Levels of the one-dimensional well (1 + x)²e^(−x²), from integrals of the potential

On the whole line, H = −d²/dx² − g v(x), with v = (1 + x)²e^(−x²). Write its levels as −κ², with κ₁ > κ₂ > …. Bound κ₁ for g = 0.25, 0.8, 2, 4, 6 and 20, using only integrals of v and its derivatives. Relative errors are in brackets.

Bounds are rounded outwards (lower ones down, upper ones up). Percentages come from the printed numbers.

The Faddeev–Zakharov trace identities say that Σκ = I₁ + m₀, Σκ³ = I₃ − 3m₂, Σκ⁵ = I₅ + 5m₄ and Σκ⁷ = I₇ − 7m₆. The I are the Korteweg–de Vries integrals below, and mₙ = −∫₀^∞ kⁿ ln|t(k)| dk/π, where t is the transmission amplitude. Since |t| ≤ 1, the mₙ are moments of a positive measure, and dropping them gives bounds that alternate in direction.

Here v′ = (2 − 4x² − 2x³)e^(−x²) and v″ = 2x(2x² − 3)(2 + x)e^(−x²). Over the whole line, and enclosed in interval arithmetic,
∫v = 3√π/2 ≈ 2.658681
∫v² = 43√2 √π/32 ≈ 3.3682817
∫v³ = 347√3 √π/216 ≈ 4.931866
∫v⁴ = 35337√π/8192 ≈ 7.645655
∫v′² = 63√2 √π/32 ≈ 4.9349244
∫vv′² = 497√3 √π/324 ≈ 4.709198
∫v″² = 273√2 √π/32 ≈ 21.38467

I₁ = (1/4)∫gv ≈ 0.6646702g
I₃ = (3/16)∫g²v² ≈ 0.6315528g²
I₅ = (5/32)∫(g³v³ − g²v′²/2) ≈ 0.7706041g³ − 0.3855410g²
I₇ = (35/256)∫(g⁴v⁴ − 2g³vv′² + g²v″²/5) ≈ 1.045304g⁴ − 1.287671g³ + 0.5847371g²

For g ≤ 2 there is exactly one level: I₁ > 0 requires one, a wall at x = 0.65 removes at most one, and a validated node count finds none on either side of it. So κ₁ lies above I₁ and I₅^(1/5) (if I₅ > 0), and below I₃^(1/3) and I₇^(1/7). Cauchy–Schwarz does better: m₂² ≤ m₀m₄ raises the lower bound, and m₄² ≤ m₂m₆ lowers the upper one. Errors are measured from the middle of the node count's interval.
- g = 0.25: the four integrals are about 0.166168, 0.0394721, −0.0120556 and 0.0205094. So κ₁ is above 0.166 (40%), and below 0.341 (22%) and 0.574 (106%). Cauchy–Schwarz leaves 0.207 (26%) to 0.312 (12%), and node counting gives 0.2788 < κ₁ < 0.2789.
- g = 0.8: the four integrals are about 0.531736, 0.404194, 0.147803 and 0.143101. So κ₁ is above 0.531 (25%) and 0.682 (4.2%), and below 0.740 (3.9%) and 0.758 (6.5%). Cauchy–Schwarz leaves 0.695 (2.4%) to 0.7179 (0.84%), and node counting gives 0.71190 < κ₁ < 0.71191.
- g = 2: the four integrals are about 1.32934, 2.52621, 4.62267 and 8.76244. So κ₁ is above 1.329 (2.3%) and 1.3582 (0.15%), and below 1.3620 (0.13%) and 1.3636 (0.25%). Cauchy–Schwarz leaves 1.3586 (0.12%) to 1.36043 (0.012%), and node counting gives 1.360262 < κ₁ < 1.360263.

With any number of levels, κ₁³ ≤ I₃, κ₁⁷ ≤ I₇ and κ₁² ≥ I₅/I₃. If κ₁³ has to exceed I₃/2, then κ₁⁵ + (I₃ − κ₁³)^(5/3) ≥ I₅ is stronger.
- g = 4: the four integrals are about 2.65868, 10.1048, 43.1500 and 194.543. So κ₁ is below 2.162 (1.9%) and 2.12326 (0.043%), and above 2.066 (2.7%) and 2.1191 (0.15%). As I₁ exceeds the best upper bound, there are at least two levels. Node counting gives 2.122346 < κ₁ < 2.122347, and numerically κ ≈ 2.122 and 0.7608, whose cubes make up 99% of I₃.
- g = 6: the four integrals are about 3.98802, 22.7359, 152.571 and 1097.63. So κ₁ is below 2.84 (4.6%) and 2.7187 (0.14%), and above 2.59 (4.6%) and 2.7137 (0.044%). As I₁ exceeds the best upper bound, there are at least two levels. Node counting gives 2.71488 < κ₁ < 2.71489, and numerically κ ≈ 2.715 and 1.390, whose cubes make up 99.8% of I₃.
- g = 20: the four integrals are about 13.2934, 252.621, 6010.62 and 157181. So κ₁ is below 6.33 (17%) and 5.53 (2.3%), and above 4.87 (9.9%). As I₁ exceeds twice the best upper bound, there are at least three levels. Node counting gives 5.404 < κ₁ < 5.405, and numerically κ ≈ 5.404, 4.153, 2.777 and 1.158, whose cubes make up 99.9% of I₃.